Ground-state energy of a 4:1 mixture of parallel dipoles with Z = 1 and 26 in 2 dimensions

Classical parallel dipoles of the species P and Q, with moments Z = 1 and 26, fill a plane in the proportions 4:1. The pair energy is Z_i Z_j/r³. The dipoles are normal to the plane, and there is one per unit area on average. Bound E₀, the infimum of the energy per formula unit P₄Q over all periodic arrangements, with any cell.

Bounds are rounded outwards (lower ones down, upper ones up). Gaps and other differences come from the printed bounds.

Write 1/r³ = (2/√π) ∫ √τ exp(−τr²) dτ. Each Gaussian is nonnegative and so is its transform, so it contributes at least the larger of 0 and ½[180π/τ − 680], from the mean density and ΣZ² = 680. They cross at τ = (9/34)π. Integrating gives Onsager's smearing bound, E₀ ≥ (4π/3) × 680 × (9/34)^(3/2) ≥ 387.9.

A crystal with the energy ε per particle at density 1 has ερ^(3/2) at density ρ. Coexisting crystals at equal pressure then have the mean energy ⟨ε^(2/5)⟩^(5/2), so the table gives ε^(2/5). It has the pure crystals and the best compounds tried (overall or for this composition), whose free parameters are tuned within a range.
formula | structure type | if unmixed | change | value, at most
P | triangular | – | – | 1.816362
Q | triangular | – | – | 24.613934
PQ | checkerboard | 13.215148 | −0.15 | 13.060725
P₂Q | centred honeycomb | 9.415553 | −0.21 | 9.201413
P₂Q | double rows (b/a = 2) | 9.415553 | −0.21 | 9.203877
P₃Q | centred kagome | 7.515755 | −0.16 | 7.358213
P₄Q | squares in squares | 6.375876 | −0.22 | 6.158724
P₆Q | triangles in triangles | 5.073158 | −0.22 | 4.851673
The lowest combination with the right composition is (1/2) P₂Q + (1/2) P₆Q, with E ≤ 470.25. Here P₂Q is p6mm with a = 2.275, Q at (0, 0), P at (1/3, 2/3). Here P₆Q is p6mm with a = 2.524, Q at (0, 0), P at (0.423, 0.846).

More generally, replace each pair energy by a smooth h_ij(r) that is no larger. If the matrix of Fourier transforms ĥ_ij(k) is positive semidefinite, the sum of h over all pairs and self-pairs is a sum of squares over k, so keeping k = 0 alone gives E₀ ≥ [Σ n_i n_j ĥ_ij(0)/5 − Σ n_i h_ii(0)]/2, where n = 4, 1. A semidefinite program takes h_ij as a Gaussian-smoothed pair energy plus a polynomial in r² times a Gaussian, and interval arithmetic verifies it. Its dual is the relaxed optimum, a set of neighbour shells (uncertified, and counted only above 0.02 neighbours) that no crystal need have. The table has the nearest shell of each kind of pair. Gaps are relative to the size of the upper bound.
method | P around P | Q around P | Q around Q | lower bound | gap | seconds (per Gaussian width)
Gaussians | – | – | – | 387.9 | 18% | –
degree 3 | 2.19 at 0.80 | 2.96 at 1.34 | – | 465.58 | 0.99% | 0.2
degree 7 | 2.12 at 0.76 | 2.59 at 1.32 | 14.8 at 2.55 | 466.98 | 0.70% | 0.3
degree 15 | 2.32 at 0.77 | 2.5 at 1.31 | 6.05 at 2.41 | 467.29 | 0.63% | 0.7
degree 25 | 2.32 at 0.77 | 2.49 at 1.31 | 6 at 2.40 | 467.31 | 0.63% | 1.4
So 467.31 ≤ E₀ ≤ 470.25. For comparison, P₂Q has 3 P around P at 1.31, 3 Q around P at 1.31 and 6 Q around Q at 2.28; P₆Q has 3 P around P at 0.67–0.68, 2 Q around P at 1.31 and 6 Q around Q at 2.52.

Do the species mix? For one species with Z = 1 at density 1, the same method proves an energy ε of at least 4.4463725 per particle. By scaling, a fully separated state, whatever its crystals, has E ≥ 5[Σ n (Z²ε)^(2/5)/5]^(5/2) ≥ 513.23, and the pure crystals above give E ≤ 513.24. The combination above is lower, so mixing saves between 42.98 and 45.93 per formula unit.